An angle-dependent inverse-square term in two dimensions

(a) In polar coordinates in two dimensions, let K = −∇² + r² + V(θ)/r² with V = 1 + (1/2) cos θ − (1/4) cos 2θ (ħ²/2m = 1). Decide whether K is bounded below, and if so enclose its lowest energy E₀.
(b) As in (a), with V = 1 + (1/2) cos θ − (1/2) cos 2θ.
(c) As in (a), with V = 1 + (1/2) cos θ − cos 2θ.

Bounds are rounded outwards (lower ones down, upper ones up). Gaps and percentages come from the rounded numbers as printed.

(a) Let Λ be the lowest level of the angular operator H = −d²/dθ² + V. The radial problem has Λ/r², so by Hardy's inequality K is bounded below if Λ > 0, and not if Λ < 0. The ground state of H has no node, so work among states even in θ. With c = cos θ ∈ [−1, 1], V = −c²/2 + c/2 + 5/4.

For real W(θ), integrating ‖ψ′ + Wψ‖² by parts gives H = A†A + U, with A = d/dθ + W and U = V + W′ − W². As A†A ≥ 0, Λ ≥ inf U, and a number lies under U if the difference can be written with no negative term. With W = (bc + a) sin θ, U = b²c⁴ + 2abc³ + (a² − b² + 2b − 1/2)c² + (−2ab + a + 1/2)c − a² − b + 5/4, and inf U is largest near a = −0.507 and b = 0.0961. For W = (c/10 − 1/2) sin θ,
  W′ = c²/5 − c/2 − 1/10 and W² = −c⁴/100 + c³/10 − 6c²/25 − c/10 + 1/4
  U = c⁴/100 − c³/10 − 3c²/50 + c/10 + 9/10
  U − 5/6 = c⁴/100 − c³/10 − 3c²/50 + c/10 + 1/15 = (c + 3/4)²[(1 − c)(21/200 − c/100) + 3/1600] + (7c/1600 + 503/76800) ≥ 0
so Λ ≥ 5/6 > 0.8333.

Take ψ = 1 − 3c/5 + c²/5, so that ψ′ = (3/5 − 2c/5) sin θ. Averaging over the normalized measure, ⟨cⁿ⁺²⟩/⟨cⁿ⟩ = (n + 1)/(n + 2) and odd moments vanish, so ⟨c²⟩ = 1/2, ⟨c⁴⟩ = 3/8 and ⟨c⁶⟩ = 5/16. Then
  norm = ⟨c⁴/25 − 6c³/25 + 19c²/25 − 6c/5 + 1⟩ = 3/200 + 19/50 + 1 = 279/200
  kinetic = ⟨−4c⁴/25 + 12c³/25 − c²/5 − 12c/25 + 9/25⟩ = −3/50 − 1/10 + 9/25 = 1/5
  potential = ⟨−c⁶/50 + 7c⁵/50 − 9c⁴/20 + 17c³/25 − 3c²/20 − c + 5/4⟩ = −1/160 − 27/160 − 3/40 + 5/4 = 1
and Λ ≤ (1/5 + 1)/(279/200) = 80/93 < 0.8603.

So K is bounded below. Its Friedrichs extension has E₀ = 2(1 + √Λ), which increases with Λ: E₀ ≥ 2(1 + √(5/6)) = 2 + √30/3 > 3.8257 and E₀ ≤ 2(1 + √(80/93)) = 2 + 8√465/93 < 3.8550.

So 3.8257 ≤ E₀ ≤ 3.8550, a gap of 0.76% of E₀ itself. Numerically (uncertified) E₀ ≈ 3.85411. On the same scale the lower bound misses it by 0.74%, and the upper by 0.023%.

(b) With c = cos θ ∈ [−1, 1], V = −c² + c/2 + 3/2.

With W = (bc + a) sin θ, U = b²c⁴ + 2abc³ + (a² − b² + 2b − 1)c² + (−2ab + a + 1/2)c − a² − b + 3/2, and inf U is largest near a = −0.519 and b = 0.274. For W = (3c/10 − 1/2) sin θ,
  W′ = 3c²/5 − c/2 − 3/10 and W² = −9c⁴/100 + 3c³/10 − 4c²/25 − 3c/10 + 1/4
  U = 9c⁴/100 − 3c³/10 − 6c²/25 + 3c/10 + 19/20
  U − 37/50 = (c + 3/4)²[(1 − c)(69/200 − 9c/100) + 27/1600] + (3c/1600 + 33/5120) ≥ 0
so Λ ≥ 37/50 = 0.74.

Take ψ = 1 − 2c/3 + c²/3, so that ψ′ = (2/3 − 2c/3) sin θ. Averaging over the normalized measure, ⟨cⁿ⁺²⟩/⟨cⁿ⟩ = (n + 1)/(n + 2) and odd moments vanish, so ⟨c²⟩ = 1/2, ⟨c⁴⟩ = 3/8 and ⟨c⁶⟩ = 5/16. Then
  norm = ⟨c⁴/9 − 4c³/9 + 10c²/9 − 4c/3 + 1⟩ = 1/24 + 5/9 + 1 = 115/72
  kinetic = ⟨−4c⁴/9 + 8c³/9 − 8c/9 + 4/9⟩ = −1/6 + 4/9 = 5/18
  potential = ⟨−c⁶/9 + c⁵/2 − 7c⁴/6 + 11c³/9 − 3c/2 + 3/2⟩ = −5/144 − 7/16 + 3/2 = 37/36
and Λ ≤ (5/18 + 37/36)/(115/72) = 94/115 < 0.8174.

So K is bounded below. Its Friedrichs extension has E₀ = 2(1 + √Λ), which increases with Λ: E₀ ≥ 2(1 + √(37/50)) = 2 + √74/5 > 3.7204 and E₀ ≤ 2(1 + √(94/115)) = 2 + 2√10810/115 < 3.8082.

So 3.7204 ≤ E₀ ≤ 3.8082, a gap of 2.3% of E₀ itself. Numerically (uncertified) E₀ ≈ 3.80617. On the same scale the lower bound misses it by 2.3%, and the upper by 0.053%.

(c) With c = cos θ ∈ [−1, 1], V = −2c² + c/2 + 2.

With W = (bc + a) sin θ, U = b²c⁴ + 2abc³ + (a² − b² + 2b − 2)c² + (−2ab + a + 1/2)c − a² − b + 2, and inf U is largest near a = −0.536 and b = 0.585. For W = (5c/8 − 1/2) sin θ,
  W′ = 5c²/4 − c/2 − 5/8 and W² = −25c⁴/64 + 5c³/8 + 9c²/64 − 5c/8 + 1/4
  U = 25c⁴/64 − 5c³/8 − 57c²/64 + 5c/8 + 9/8
  U − 21/40 = 25c⁴/64 − 5c³/8 − 57c²/64 + 5c/8 + 3/5 = (c + 4/5)²(1 − c)(55/64 − 25c/64) + (1/20)(c + 1) ≥ 0
so Λ ≥ 21/40 = 0.525.

Take ψ = 1 − c + 2c²/3, so that ψ′ = (1 − 4c/3) sin θ. Averaging over the normalized measure, ⟨cⁿ⁺²⟩/⟨cⁿ⟩ = (n + 1)/(n + 2) and odd moments vanish, so ⟨c²⟩ = 1/2, ⟨c⁴⟩ = 3/8 and ⟨c⁶⟩ = 5/16. Then
  norm = ⟨4c⁴/9 − 4c³/3 + 7c²/3 − 2c + 1⟩ = 1/6 + 7/6 + 1 = 7/3
  kinetic = ⟨−16c⁴/9 + 8c³/3 + 7c²/9 − 8c/3 + 1⟩ = −2/3 + 7/18 + 1 = 13/18
  potential = ⟨−8c⁶/9 + 26c⁵/9 − 40c⁴/9 + 5c³/2 + 5c²/3 − 7c/2 + 2⟩ = −5/18 − 5/3 + 5/6 + 2 = 8/9
and Λ ≤ (13/18 + 8/9)/(7/3) = 29/42 < 0.691.

So K is bounded below. Its Friedrichs extension has E₀ = 2(1 + √Λ), which increases with Λ: E₀ ≥ 2(1 + √(21/40)) = 2 + √210/10 > 3.449 and E₀ ≤ 2(1 + √(29/42)) = 2 + √1218/21 < 3.662.

So 3.449 ≤ E₀ ≤ 3.662, a gap of 5.8% of E₀ itself. Numerically (uncertified) E₀ ≈ 3.6500. On the same scale the lower bound misses it by 5.5%, and the upper by 0.33%.